Onsager's bound for 7 ions in a round harmonic trap

7 classical point ions move in three dimensions: 4 of kind A (charge q = 2, stiffness s = 1) and 3 of kind B (charge q = 3, stiffness s = 4). A pair at distance r has the energy qq′/r, and the trap gives each particle qsρ²/2, where ρ is its distance from the centre. Enclose the lowest energy E₀.

Bounds are rounded outwards (lower ones down, upper ones up). Percentage gaps come from the printed bounds.

Onsager's idea is to smear each charge over a ball of radius a. By Newton's theorem that can only lower the repulsions, and it adds the self-energy 3q²/(5a). The result is a charged fluid, whose energy is convex in its density, so it can't lie below the fluid's equilibrium.

The fluid. A layer that encloses the charge y balances at ρ³ = y/s, and adds (3/2)(sy²)^(1/3) per unit charge, whose integral is 0.9(sy⁵)^(1/3). Stiffer kinds lie inside, with empty gaps between them.
kind | y | ρ | energy
B | 0 to 9 | 0 to 1.31 | 55.63
A | 9 to 17 | 2.08 to 2.571 | 66.11
The total is 121.74.

Smearing also raises a particle's trap energy by (3/10)qsa². The two costs are least at a³ = q/s, when the ball has the fluid's density, and then total 0.9q²/a. The table uses the unrounded a.
kind | a | cost each | cost in all
A | 1.2599 | 2.85732 | 11.43
B | 0.9086 | 8.9152 | 26.75
Subtracting 38.18 gives E₀ ≥ 83.56.

The best of 300 numerical descents gives 83.56 ≤ E₀ ≤ 88.91. Its particles lie at these ρ:
kind | fluid | crystal | 2a | median distance to the nearest particle of any kind
A | 2.08–2.57 | 4 at 2.13–2.15 | 2.52 | 2.03
B | 0.00–1.31 | 3 at 0.79 | 1.82 | 1.36

Overlapping balls account for 3.6% of the gap (uncertified, from unrounded values): 6 AB pairs within 2.17, the closest at 2.03 (under 0.1%) and 3 BB pairs within 1.82, the closest at 1.36 (3.6%). The rest is the smeared crystal's energy above the fluid's. Relative to the correlation energy, 32.83, by which the crystal undercuts the 121.74 of the fluid, the gap is 16%. Other shapes, each at its best size, do no better:
smearing | lower bound | gap
hollow spheres | 81.66 | 22%
Gaussian clouds | 82.27 | 20%
balls of one radius, 0.992 | 82.74 | 19%

By the virial theorem the trap holds a third of E₀, so in any ground state its energy is between 27.85 and 29.64.